Bounding an observable with 2-RDM conditions: 7 electrons in 6 orbitals of the radical cation of formaldonitrone with its C–H5 bond stretched to 1.25 Å

CH₃NO⁺, the radical cation of formaldonitrone (SMILES C=[NH+][O-]), with its C–H5 bond stretched from 1.09 to 1.25 Å. It lies in the xy plane. Bond lengths in Å: C–N 1.33; N–O 1.22. We keep 7 electrons in 6 atom-centred combinations of ROHF/cc-pVDZ orbitals of the doublet, and freeze the other 16. They are 1 = pz(C), 2 = pz(N), 3 = pz(O), 4 = p(O), 5 = sp(C→H5), 6 = s(H5).

H = Σ h_pq E_pq + ½ Σ (pq|rs)(E_pq E_rs − δ_qr E_ps), where E_pq = a_p†a_q + b_p†b_q, and a and b annihilate up and down electrons. Our bounds are for this finite model, defined by these rounded integrals, with h_pq = h_qp, (pq|rs) = (qp|rs) = (rs|pq) and all others zero. All energies are in millihartree.
h11 = −2586, h22 = −3038, h33 = −3408, h44 = −3395, h55 = −2767, h66 = −2126, h12 = −109, h13 = 10, h23 = −142, h45 = 25, h56 = −315
(11|11) = 617, (11|22) = 350, (11|33) = 225, (11|44) = 231, (11|55) = 602, (11|66) = 350, (22|22) = 741, (22|33) = 381, (22|44) = 376, (22|55) = 328, (22|66) = 226, (33|33) = 835, (33|44) = 731, (33|55) = 209, (33|66) = 154, (44|44) = 791, (44|55) = 215, (44|66) = 157, (55|55) = 796, (55|66) = 470, (66|66) = 783
(12|12) = 6, (14|14) = 1, (15|15) = 66, (16|16) = 3, (23|23) = 5, (24|24) = 1, (25|25) = 2, (34|34) = 40, (45|45) = 1, (56|56) = 14
(11|12) = −6, (11|13) = 5, (11|23) = −4, (11|45) = 4, (11|46) = −1, (11|56) = −11, (22|12) = −13, (22|13) = −2, (22|23) = −2, (22|45) = −4, (22|46) = −2, (22|56) = −5, (33|12) = −4, (33|13) = −2, (33|23) = −4, (33|46) = −5, (33|56) = −4, (44|12) = −4, (44|13) = −1, (44|23) = −3, (44|46) = −5, (44|56) = −5, (55|12) = −12, (55|13) = 5, (55|23) = −5, (55|45) = 9, (55|56) = 4, (66|12) = −5, (66|13) = 2, (66|23) = −3, (66|45) = 5, (66|46) = 1, (66|56) = 20
(12|13) = −1, (12|45) = −1, (14|15) = −2, (15|16) = 1, (15|25) = −5, (15|35) = 1, (46|56) = 1

We want two-sided bounds on A = E32, the bond order between pz(N) and pz(O), in the lowest doublet. Which conditions matter for it? The variational 2-RDM (two-electron reduced density matrix) lower bound, or bootstrap, is a semidefinite program. Its unknowns are the one- and two-body moments (expectation values), and it minimizes ⟨H⟩ under conditions that the true state meets. The moments that it finds, the minimizer, need not be those of any state. They can be taken real, and averaged over spin rotations and the changes of orbitals' signs that leave H unchanged. For an open shell, averaging over rotations makes the program smaller but the bound weaker. We start with the sum rules ⟨N⟩ = 7, ⟨E_pq N⟩ = 7⟨E_pq⟩ and ⟨S²⟩ = ¾, and with ⟨O†O⟩ ≥ 0 for every O that removes two electrons (the P condition), adds two (Q) or moves one (G). To bound A, we minimize ⟨A⟩ or ⟨−A⟩ instead, with the ceiling ⟨H⟩ ≤ −14119.52, which is just above the energy of the trial state. At each step we try further conditions, going on to larger ones, up to a limit, if none gains much. We shortlist them by their results, and from that list keep the cheapest that narrows the range at least half as much as the best. Tables also give the gain in the energy bound.

For orbital 1, say, α1 = a1†a1, β1 = b1†b1, α1′ = 1 − α1, n1 = E11, m1 = 2 − n1, q1 = n1 − 1, S1 is its spin, and s1 projects on single occupation. A configuration lists the number of electrons in each orbital. We compare with a trial state, here the lowest doublet eigenvector, at −14119.528. Its main configurations, with their weights rounded down, are 111211 29.1%, 021211 18.6%, 111220 14.0%, 021220 11.2%, 111202 5.7%, 012211 3.3%. Numbers are computed in floating point unless they are called proved. Proved bounds are rounded outwards. Unproved energies and gains can be off by 1 in their last digit, as we round them so that they add up. Working uses the printed numbers, an expectation value given without working uses the unrounded moments, and a 0 may be a small number rounded.

The trial state has ⟨A⟩ = 0.4995. Adding λA to H, made Hermitian, would change its energy by λ⟨A⟩ − ½χλ² to second order, with χ = 1.82 per hartree. So actual states with a small extra energy g can shift ⟨A⟩ by about √(2χg). P, Q and G bound the energy by −14128.689, which is g = 9.169 below the ceiling, and that suggests a range of ±0.1827. Diagonalizing H + λA for all λ shows that actual doublet states within that g shift it by −0.1843 and +0.1762 at most.

Step 1. The range is 0.3366 to 0.6794, a width of 0.3428. We always look at the end that is further from the trial state's value. Here that is the upper end, the minimizer of ⟨−A⟩. We show a few of the moments, rounded, in units of 10⁻⁴. We mostly pick ones that differ a lot from the trial state's, or that A or a test below depends on.
moment | meaning | trial state | minimizer
q2q3 | excess electrons in pz(N) times excess electrons in pz(O) | −943 | −1623
S1·S2 | spin correlation of pz(C) and pz(N) | −2848 | −2054
S1·S5 | spin correlation of pz(C) and sp(C→H5) | 195 | 450
S2·S3 | spin correlation of pz(N) and pz(O) | −2010 | −3188
S3·S6 | spin correlation of pz(O) and s(H5) | −68 | 22
E31 | an electron from pz(C) to pz(O) | −709 | −1348
E32 | an electron from pz(N) to pz(O) | 4995 | 6794
Against the trial state, the minimizer changes the terms of H that move no electrons by +17.66. Among the others, it saves most on moving an electron from pz(N) to pz(O) (−58.53).

In the first two steps we search separately for broken equations ⟨[H, E_pq]⟩ = 0, and may reserve a numbered test for one of them, even if other kinds of test promise more. To find the other numbered tests, we scan thousands of simple inequalities at the minimizer, and pick a few that it breaks, favouring short ones with a large estimated gain. For contrast, we sometimes add one that it meets.

(1) An eigenstate's energy doesn't change to first order when pz(O) is rotated into pz(C), so ⟨[H, E13]⟩ = 0. We write out the commutator's largest terms, with the moments as plain numbers, and add the others last.
⟨[H, E13]⟩ = ⟨811 E31 − 153 E32 + 164 E21 − 392 E31m1 + 393 E31q5 + 66 E51E35 + 196 E31q6 + …⟩ = 811(−0.1348) − 153(0.6794) + 164(0.5676) − 392(−0.171) + 393(−0.0319) + 66(0.1039) + 196(0.0311) + 19.25 ≈ −33.49, which is impossible.

(2) X = α1 + α2 + α3 − 1 takes integer values, so X(X − 1) ≥ 0.
⟨½X(X − 1)⟩ = ⟨1 − α1 − α2 − α3 + α1α2 + α1α3 + α2α3⟩ = 10000 − 3584 − 6056 − 5430 + 1055 + 2196 + 1775 = −44, which is impossible. The trial state gives 5.3.

(3) Let T = S1 + S2 + S3, the spin of pz(C), pz(N) and pz(O), and R = S − T. They must couple to spin ½, so T·S = ½(S² + T² − R²) is 0 if T² = 0, and otherwise has these ranges: T² = ¾, −¼ to ¾; T² = 2, −½ to 1; T² = 15/4, −¾ to 5/4. So T² − T·S ≥ 0.
⟨T·R⟩ = ⟨S1·S4 + S1·S5 + S1·S6 + S2·S4 + S2·S5 + S2·S6 + S3·S4 + S3·S5 + S3·S6⟩ = 11 + 450 + (−405) + 15 + (−132) + 157 + 3 + 0 + 22 = 121
With T·S = T² + T·R, ⟨T² − T·S⟩ = ⟨−T·R⟩ = −121, which is impossible. The trial state gives 20.

Erdahl's T1 condition is ⟨O†O + OO†⟩ ≥ 0 for any sum O of products of three annihilators. The three-body terms cancel. T2 is like T1, but for products of a creator followed by two annihilators. T2′ extends T2 by letting each of its two squares add its own single annihilators, on any of the same orbitals, to O. Braces limit O to some orbitals. Three sets in braces give the orbitals for each of O's three factors. Doublet or quartet limits O to that spin. We can ask that a few orbitals have a positive reduced density matrix, with only the electron numbers and spins that the other orbitals can complete. Its higher moments are new unknowns, shared with any other condition on those orbitals. The Brillouin conditions are ⟨[H, E_pq]⟩ = 0, which holds in any eigenstate.
A condition's cost is its number of Lagrange multipliers: one for an equation or inequality, and r(r + 1)/2 for each spin block with r rows, which makes 2034 for P, Q and G.
To search for good orbitals for a type of condition, we estimate the gains of many choices for the end that we look at, solve with up to three of the most promising, and list the best for that end. Other candidates may just take the orbitals of a numbered test. In all we solve with 16 conditions, and list 9.
condition | cost | energy gain | least ⟨A⟩ | greatest ⟨A⟩ | width
(3) alone | 1 | 0.745 | 0.3395 | 0.6738 | 0.3343
(1) alone | 1 | 0.000 | 0.3821 | 0.6336 | 0.2515
(2) alone | 1 | 0.744 | 0.3386 | 0.6738 | 0.3352
(3) for every choice of orbitals | 10 | 0.745 | 0.3395 | 0.6738 | 0.3343
Brillouin conditions | 15 | 0.000 | 0.4026 | 0.6119 | 0.2093
density matrix of {1,2,3} | 104 | 3.207 | 0.3623 | 0.6457 | 0.2834
T2′ on {1,3}†{2}{1,3} | 115 | 0.822 | 0.3399 | 0.6710 | 0.3311
T1 on {1,4,5,6} | 220 | 2.898 | 0.3660 | 0.6504 | 0.2844
doublet T2 on {1,2,3}†{1,2}{1,2,3} | 300 | 0.980 | 0.3426 | 0.6656 | 0.3230
The Brillouin conditions close 0% of the energy gap, but 39% of the range. We keep (1) alone.

Step 2. We look at the upper end, the minimizer of ⟨−A⟩.
moment | meaning | trial state | minimizer
q2 | excess electrons in pz(N) | 3069 | 1876
S1·S5 | spin correlation of pz(C) and sp(C→H5) | 195 | 431
S2·S3 | spin correlation of pz(N) and pz(O) | −2010 | −2993
E32 | an electron from pz(N) to pz(O) | 4995 | 6336
E32n3 | an electron from pz(N) to pz(O), times electrons in pz(O) | 3221 | 4176

(4) An eigenstate's energy doesn't change to first order when pz(O) is rotated into pz(N), so ⟨[H, E23]⟩ = 0.
⟨[H, E23]⟩ = ⟨365 E32 − 444 E32n3 − 350 E32m2 + 162.5 q2 − 162.5 q3 + 125 E32q1 − 153 E31 + …⟩ = 365(0.6336) − 444(0.4176) − 350(0.2663) + 162.5(0.1876) − 162.5(0.1221) + 125(−0.1441) − 153(−0.0906) + (−7.12) ≈ −47.98, which is impossible.

(5) This tests the amplitude for moving two electrons from pz(C) and sp(C→H5) to pz(N) and s(H5) with the T1 operators u = b1a5a6, v = a1b5a6 and w = a2a6b6, writing (u,v) for ⟨u†v + vu†⟩.
(u,u) = ⟨β1α5α6 + β1′α5′α6′⟩ = ⟨1 − β1 − α5 − α6 + β1α5 + β1α6 + α5α6⟩ = 10000 − 3519 − 5951 − 4048 + 1856 + 1620 + 26 = −16, which is already impossible
(v,v) = ⟨α1β5α6 + α1′β5′α6′⟩ = ⟨1 − α1 − β5 − α6 + α1β5 + α1α6 + β5α6⟩ = 10000 − 3519 − 5951 − 4048 + 1856 + 1369 + 2988 = 2695
(w,w) = ⟨α2α6β6 + α2′α6′β6′⟩ = ⟨1 − α2 − α6 − β6 + α2α6 + α2β6 + α6β6⟩ = 10000 − 5938 − 4048 − 4048 + 2426 + 2331 + 1042 = 1765
(u,v) = ⟨−a1†b5†b1a5⟩ = 287
(u,w) = ⟨a2†b6†b1a5⟩ = −67
(v,w) = ⟨−a2†b6†b5a1⟩ = −1383
For O = 12u − 2v − w, (O,O) = 144(−16) + 4(2695) + 1765 − 48(287) − 24(−67) + 4(−1383) = −7459, which is impossible. The trial state gives 3365.

A triangle inequality says that the probabilities of an occupation pattern on three spin orbitals and of its opposite have a nonnegative sum. The stability condition is ⟨[O†, [H, O]]⟩ ≥ 0 for every combination O of the E_pq, which keeps N and S and so can't lower the energy.
We solve with 15 conditions, and list 9.
condition | cost | energy gain | least ⟨A⟩ | greatest ⟨A⟩ | width
(4) alone | 1 | 0.000 | 0.4021 | 0.6163 | 0.2142
Brillouin conditions | 15 | 0.000 | 0.4026 | 0.6119 | 0.2093
T1 on {6}{1,2}{5,6} | 24 | 1.548 | 0.3959 | 0.6233 | 0.2274
density matrix of {1,2,3} | 104 | 3.207 | 0.4020 | 0.6056 | 0.2036
T2 on {1,2,5,6}†{5}{1,6} | 172 | 0.362 | 0.3878 | 0.6303 | 0.2425
T2′ on {1,2,3}†{1,2}{1,2} | 177 | 1.156 | 0.3834 | 0.6242 | 0.2408
T1 on {1,4,5,6} | 220 | 2.908 | 0.4046 | 0.6144 | 0.2098
all triangle inequalities | 440 | 0.918 | 0.3902 | 0.6274 | 0.2372
stability condition | 666 | 0.000 | 0.3821 | 0.6336 | 0.2515
We keep (4) alone.

Step 3. We look at the upper end, the minimizer of ⟨−A⟩.
moment | meaning | trial state | minimizer
q2q3 | excess electrons in pz(N) times excess electrons in pz(O) | −943 | −1307
q2q6 | excess electrons in pz(N) times excess electrons in s(H5) | −777 | −538
S1·S2 | spin correlation of pz(C) and pz(N) | −2848 | −2244
S2·S3 | spin correlation of pz(N) and pz(O) | −2010 | −2982
E32 | an electron from pz(N) to pz(O) | 4995 | 6163

(6) X = α1 + α2 + α3 − β4′ − 1 takes integer values, so X(X − 1) ≥ 0.
⟨½X(X − 1)⟩ = ⟨1 − α1 − α2 − α3 + 2 β4′ + α1α2 + α1α3 − α1β4′ + α2α3 − α2β4′ − α3β4′⟩ = 10000 − 3533 − 6197 − 5360 + 2(84) + 947 + 2109 − 43 + 1958 − 53 − 77 = −81, which is impossible. The trial state gives 11.8.

(7) This tests the amplitude for moving two electrons from pz(N) and p(O) to pz(O) and sp(C→H5) with the T2 operators u = a2†a5a6, v = a3†a4a6 and w = b2†a5b6.
(u,u) = ⟨α2′α5α6 + α2α5′α6′⟩ = ⟨α2 − α2α5 − α2α6 + α5α6⟩ = 6197 − 3692 − 2538 + 26 = −7, which is already impossible
(v,v) = ⟨α3′α4α6 + α3α4′α6′⟩ = ⟨α6 + α3α4′ − α3α6 − α4′α6⟩ = 4057 + 75 − 2142 − 52 = 1938
(w,w) = ⟨β2′α5β6 + β2α5′β6′⟩ = ⟨β2 − β2α5 − β2β6 + α5β6⟩ = 6197 − 3737 − 2538 + 2997 = 2919
(u,v) = ⟨−a3†a5†a4a2⟩ = 203
(u,w) = ⟨a2†b6†b2a6⟩ = −90
(v,w) = 0
For O = 20u − 2v + w, (O,O) = 400(−7) + 4(1938) + 2919 − 80(203) + 40(−90) − 4(0) = −11969, which is impossible. The trial state gives 8804.

We solve with 13 conditions, and list 8.
condition | cost | energy gain | least ⟨A⟩ | greatest ⟨A⟩ | width
(7) alone | 1 | 0.264 | 0.4043 | 0.6137 | 0.2094
Brillouin conditions | 15 | 0.000 | 0.4026 | 0.6119 | 0.2093
T2 on {2,3}†{6}{4,5} | 46 | 0.676 | 0.4086 | 0.6116 | 0.2030
T2 on {1,2,3}†{3}{1,2} | 99 | 1.096 | 0.4049 | 0.6042 | 0.1993
density matrix of {1,2,3} | 104 | 3.207 | 0.4207 | 0.5849 | 0.1642
quartet T2 on {1,2,3,5}†{1,3,5,6}{2,3,5,6} | 820 | 3.039 | 0.4184 | 0.5943 | 0.1759
density matrix of {1,2,3,4} | 846 | 4.532 | 0.4312 | 0.5774 | 0.1462
T1 on {1,2,3,5,6} | 875 | 4.973 | 0.4371 | 0.5765 | 0.1394
The Brillouin conditions close 0% of the energy gap, and 2% of the range. We keep the density matrix of {1,2,3}.

Step 4. We look at the upper end, the minimizer of ⟨−A⟩.
moment | meaning | trial state | minimizer
s6 | s(H5) singly occupied | 5833 | 5953
S1·S2 | spin correlation of pz(C) and pz(N) | −2848 | −2271
S1·S5 | spin correlation of pz(C) and sp(C→H5) | 195 | 474
S2·S3 | spin correlation of pz(N) and pz(O) | −2010 | −2804
E32 | an electron from pz(N) to pz(O) | 4995 | 5849

(8) This tests the amplitude for moving two electrons from pz(C) and sp(C→H5) to pz(N) and s(H5) with the T1 operators u = b1a5a6, v = a1a5b6 and w = a2a6b6.
(u,u) = ⟨β1α5α6 + β1′α5′α6′⟩ = ⟨1 − β1 − α5 − α6 + β1α5 + β1α6 + α5α6⟩ = 2
(v,v) = ⟨α1α5β6 + α1′α5′β6′⟩ = ⟨1 − α1 − α5 − β6 + α1α5 + α1β6 + α5β6⟩ = 3256
(w,w) = ⟨α2α6β6 + α2′α6′β6′⟩ = ⟨1 − α2 − α6 − β6 + α2α6 + α2β6 + α6β6⟩ = 1708
(u,v) = ⟨−a1†b6†b1a6⟩ = −325
(u,w) = ⟨a2†b6†b1a5⟩ = −67
(v,w) = ⟨a2†a6†a5a1⟩ = 1516
For O = 13u + 2v − w, (O,O) = 169(2) + 4(3256) + 1708 + 52(−325) − 26(−67) − 4(1516) = −6152, which is impossible. The trial state gives 3644.

(9) X = β1 + α5 + β5 + α6 + β6 − 2 takes integer values, so X(X − 1) ≥ 0.
⟨½X(X − 1)⟩ = ⟨3 − 2 β1 − 2 α5 − 2 β5 − 2 α6 − 2 β6 + β1α5 + β1β5 + β1α6 + β1β6 + α5β5 + α5α6 + β5α6 + α5β6 + β5β6 + α6β6⟩ = 30000 − 2(3480) − 2(5959) − 2(5959) − 2(4051) − 2(4051) + 1808 + 2124 + 1656 + 1331 + 3014 + 28 + 2966 + 2966 + 28 + 1074 = −5, which is impossible. The trial state gives 13.2.

(10) W = 5 S5·S6 − 3 S1·S5 vanishes unless sp(C→H5) has an unpaired electron. If only orbital 6 has one too, W ≥ −15/4, and if only 1 has, W ≥ −¾. If both have, W is ½ in the quartet and −4 or 3 in the doublets. So W ≥ −4 s5.
⟨4 s5 + 5 S5·S6 − 3 S1·S5⟩ = 4(5890) + 5(−4407) − 3(474) = 103, so it holds. The trial state gives 986.

We solve with 13 conditions, and list 8.
condition | cost | energy gain | least ⟨A⟩ | greatest ⟨A⟩ | width
(9) alone | 1 | 0.075 | 0.4250 | 0.5847 | 0.1597
Brillouin conditions | 15 | 0.000 | 0.4213 | 0.5794 | 0.1581
(9) for every choice of orbitals | 60 | 0.075 | 0.4250 | 0.5847 | 0.1597
density matrices of {1,5,6}, {2,5,6}, {3,5,6} and {4,5,6} | 416 | 3.196 | 0.4469 | 0.5566 | 0.1097
T2′ on {1,5,6} | 606 | 1.553 | 0.4283 | 0.5745 | 0.1462
density matrix of {1,2,5,6} | 846 | 3.269 | 0.4443 | 0.5571 | 0.1128
doublet T1 on {1,6}{1,2,4,5}{1,2,3,5,6} | 1035 | 2.804 | 0.4449 | 0.5572 | 0.1123
quartet T2 on {1,3,4,5,6} | 1275 | 1.518 | 0.4290 | 0.5710 | 0.1420
We keep the density matrices of {1,5,6}, {2,5,6}, {3,5,6} and {4,5,6}.

Step 5. We look at the upper end, the minimizer of ⟨−A⟩.
moment | meaning | trial state | minimizer
q1q6 | excess electrons in pz(C) times excess electrons in s(H5) | 970 | 888
S1·S2 | spin correlation of pz(C) and pz(N) | −2848 | −2534
S1·S6 | spin correlation of pz(C) and s(H5) | −211 | −337
S2·S3 | spin correlation of pz(N) and pz(O) | −2010 | −2520
E32 | an electron from pz(N) to pz(O) | 4995 | 5566

(11) This tests the amplitude for moving an electron from p(O) to sp(C→H5) with the T1 operators u = a1a5a6 and v = a1a4a6.
(u,u) = ⟨α1α5α6 + α1′α5′α6′⟩ = ⟨1 − α1 − α5 − α6 + α1α5 + α1α6 + α5α6⟩ = 10000 − 3369 − 5978 − 4033 + 2030 + 1311 + 39 = 0
(v,v) = ⟨α1α4α6 + α1′α4′α6′⟩ = ⟨α4′ − α1α4′ + α1α6 − α4′α6⟩ = 63 − 14 + 1311 − 53 = 1307
(u,v) = ⟨−a5†a4 + a5†a4α1 + a5†a4α6⟩ = −(−321) + (−65) + (−319) = −63
For O = 20u + v, (O,O) = 400(0) + 1307 + 40(−63) = −1213, which is impossible. The trial state gives 82.

We solve with 19 conditions, and list 10. From a long list like this one we also drop some at random, but never the best of all for that end.
condition | cost | energy gain | least ⟨A⟩ | greatest ⟨A⟩ | width
T1 on {1}{6}{4,5} | 13 | 0.119 | 0.4488 | 0.5559 | 0.1071
Brillouin conditions | 15 | 0.040 | 0.4478 | 0.5530 | 0.1052
density matrix of {1,2,5} | 104 | 0.119 | 0.4477 | 0.5559 | 0.1082
stability condition | 666 | 0.000 | 0.4469 | 0.5566 | 0.1097
density matrix of {1,4,5,6} | 846 | 1.082 | 0.4589 | 0.5460 | 0.0871
T2 on {1,2,3,6}†{5,6}{1,4,5} | 1200 | 0.164 | 0.4511 | 0.5548 | 0.1037
quartet T2 on {1,2,4,5,6} | 1275 | 0.093 | 0.4475 | 0.5550 | 0.1075
T2′ on {1,3,4,6}†{4,5}{1,3,6} | 2011 | 0.282 | 0.4504 | 0.5507 | 0.1003
all of T1 | 2695 | 1.070 | 0.4601 | 0.5426 | 0.0825
T2′ on {1,2,3,5,6}†{1,2,5,6}{1,2,3,5,6} | 9790 | 1.953 | 0.4688 | 0.5287 | 0.0599
We keep all of T1.

Step 6. We look at the upper end, the minimizer of ⟨−A⟩.
moment | meaning | trial state | minimizer
S1·S2 | spin correlation of pz(C) and pz(N) | −2848 | −2570
S2·S3 | spin correlation of pz(N) and pz(O) | −2010 | −2463
S3·S6 | spin correlation of pz(O) and s(H5) | −68 | −2
E32 | an electron from pz(N) to pz(O) | 4995 | 5426
E54 | an electron from p(O) to sp(C→H5) | −479 | −573

Three-positivity is ⟨O†O⟩ ≥ 0 for every O with terms of degree one and three, with the three-body moments as new unknowns.
We solve with 14 conditions, and list 10.
condition | cost | energy gain | least ⟨A⟩ | greatest ⟨A⟩ | width
Brillouin conditions | 15 | 0.003 | 0.4610 | 0.5394 | 0.0784
all triangle inequalities | 440 | 0.000 | 0.4601 | 0.5426 | 0.0825
quartet T2 on {1,2,3,5,6}†{1,3,5}{2,3,5} | 465 | 0.008 | 0.4602 | 0.5424 | 0.0822
stability condition | 666 | 0.000 | 0.4601 | 0.5426 | 0.0825
density matrix of {1,2,3,5} | 846 | 0.702 | 0.4692 | 0.5332 | 0.0640
three-positivity on {1,2,5} | 1094 | 0.010 | 0.4601 | 0.5425 | 0.0824
density matrices of {1,2,3,4} and {1,2,3,5} | 1692 | 1.175 | 0.4771 | 0.5239 | 0.0468
T2 on {1,2,3,5} | 2380 | 0.004 | 0.4602 | 0.5424 | 0.0822
quartet T2 | 4095 | 0.120 | 0.4622 | 0.5413 | 0.0791
three-positivity on {1,2,3,4} | 5732 | 0.612 | 0.4650 | 0.5339 | 0.0689
We keep the density matrix of {1,2,3,5}.

For comparison, we add whole conditions to P, Q and G in place of ours.
condition | cost | energy gap | width | width with the Brillouin conditions too
all of T1 | 2695 | 2.224 | 0.1772 | 0.0944
all of T2′ | 30201 | 0.164 | 0.0498 | 0.0249

For the member of the multiplet with Sz = S, which S₊ annihilates, instead of the average over rotations, P, Q and G alone would cost 5772 and leave an energy gap of 3.192.

For the conditions that we kept, the Lagrange multipliers write A and −A as constants plus terms with nonnegative expectation values (sum-of-squares certificates, too long to print). Rounding them and the trial state, checking in exact arithmetic and rounding the result outwards proves 0.4692 ≤ ⟨A⟩ ≤ 0.5333.